C–H stretches of (Z)-acetaldoxime with 3 quanta

In (Z)-acetaldoxime (SMILES C/C=N\O), with the dihedral C–N–O–H near 180°, take 3 C–H bonds that share their C atom, namely those of the CH₃ group, and no other motion. With Δrᵢ a bond's extension and Morse parameters a = (1.91, 1.94, 1.94) Å⁻¹, let xᵢ = aᵢΔrᵢ ∈ ℝ, pᵢ = −i∂/∂xᵢ and yᵢ = 1 − exp(−xᵢ). Masses, angles and B3LYP/def2-SVP force constants, rounded, give in cm⁻¹

H = 66.1p₁² + 68.2(p₂² + p₃²) − 3.4(p₁p₂ + p₁p₃) − 3.03p₂p₃ + 38000y₁² + 34900(y₂² + y₃²) + 220(y₁y₂ + y₁y₃) + 490y₂y₃.

With eigenvalues E₀ ≤ E₁ ≤ … counted by multiplicity, enclose the cluster E₁₀ to E₁₉, in which the bonds share 3 quanta. All claims are about this model, not about experiment.

Bounds, including derived ones and the highest Ritz value, are rounded outwards (lower ones down, upper ones up), and the fraction paid for each cross term is rounded up. Percentages come from the printed numbers.

Uncoupled, the Morse levels are 3169.732(v + ½) − 66.1(v + ½)² for bond 1 and 3085.566(v + ½) − 68.2(v + ½)² for bonds 2, 3. In products of those states the cluster's diagonal energies are 13337.5 for |300⟩; 13514.6 for |210⟩, |201⟩; 13422.3 for |120⟩, |102⟩; 13559.7 for |111⟩; 13060.6 for |030⟩, |003⟩; 13335.3 for |021⟩, |012⟩. Moving one quantum gives elements such as ⟨300|H|210⟩ = −52.7, ⟨210|H|201⟩ = −21.9, ⟨210|H|120⟩ = −60.9, ⟨210|H|111⟩ = −44.6 and ⟨120|H|111⟩ = −29.9; for harmonic bonds 1 and 2 with a single quantum it would be −1.7·23.29 + 110/23.29 = −34.9, where 23.29 is the geometric mean of √(38000/66.1) and √(34900/68.2). The eigenvalues of this block are the usual local-mode estimate, and are not bounds.

To count levels, pay for each cross term out of its two squares (2|ab| ≤ a² + b²). That leaves (0.948, 0.951, 0.951) of the pᵢ² terms and (0.992, 0.988, 0.988) of the yᵢ² terms, so H is at least a sum of Morse oscillators with levels 3073.849(v + ½) − 62.6628(v + ½)² for bond 1 and 2990.912(v + ½) − 64.8582(v + ½)² for bonds 2, 3. It gives E₁₀ ≥ 12674.1, which is 368 too low. But it has just 20 states with at most 3 quanta, and the lowest of the others, |004⟩, proves E₂₀ ≥ 15146.2.

That is 1534 above the highest Ritz value in those 20 products, 13612.39, so Temple's inequality, with that Ritz vector's variance, gives E₁₉ ≥ 13603.56. For the other levels it would divide by spacings inside the cluster. Lehmann's method needs only the outer gap: if (H − λ)(H − 15146.2) is negative on a j-dimensional space, then E_(20−j) > λ. The table gives the distance between Lehmann's and Ritz's bounds before rounding (but with their floating-point margins), for three levels and for the widest in the cluster, which is also given relative to the cluster's spread of 568.

quanta in the basis | functions | E₀ | E₁₀ | E₁₉ | widest | widest/spread | time
≤ 3 | 20 | 0.0040 | 8.9 | 8.8 | 16 | 2.8% | 50 ms
≤ 5 | 56 | 5.0×10⁻⁵ | 1.4 | 1.2 | 2.6 | 0.46% | 90 ms
≤ 7 | 120 | 1.8×10⁻⁶ | 0.030 | 0.026 | 0.036 | 0.0063% | 200 ms
≤ 9 | 220 | 8.6×10⁻⁷ | 0.0013 | 0.00074 | 0.0013 | 0.00023% | 700 ms

The best enclosures are 4619.30583 ≤ E₀ ≤ 4619.30584 and the following. The last column is the Ritz state's weight on products with all quanta in one bond, uncertified.

level | enclosure | block's eigenvalue | which is | weight
E₁₀ | [13042.0842, 13042.0856] | 13045.15 | too high | 0.94
E₁₁ | [13045.5910, 13045.5924] | 13048.56 | too high | 0.96
E₁₂ | [13266.8377, 13266.8390] | 13270.73 | too high | 0.14
E₁₃ | [13301.7395, 13301.7407] | 13305.07 | too high | 0.66
E₁₄ | [13362.3333, 13362.3345] | 13364.83 | too high | 0.03
E₁₅ | [13401.5743, 13401.5754] | 13404.69 | too high | 0.17
E₁₆ | [13415.6793, 13415.6803] | 13418.38 | too high | 0.004
E₁₇ | [13526.2756, 13526.2766] | 13528.53 | too high | 0.06
E₁₈ | [13562.7024, 13562.7032] | 13564.67 | too high | 0.001
E₁₉ | [13610.0040, 13610.0049] | 13612.07 | too high | 0.02

The same calculation encloses the lower clusters. The lowest 3 levels of a cluster span [144.43, 144.44] with 1 quantum, [150.39, 150.40] with 2 and [224.75, 224.76] with 3. So for these C–H bonds the span provably grows from 1 to 3 quanta.

Gaps and ratios use the printed bounds unless stated. Intermediate decimals and uncertified values are each rounded from full precision.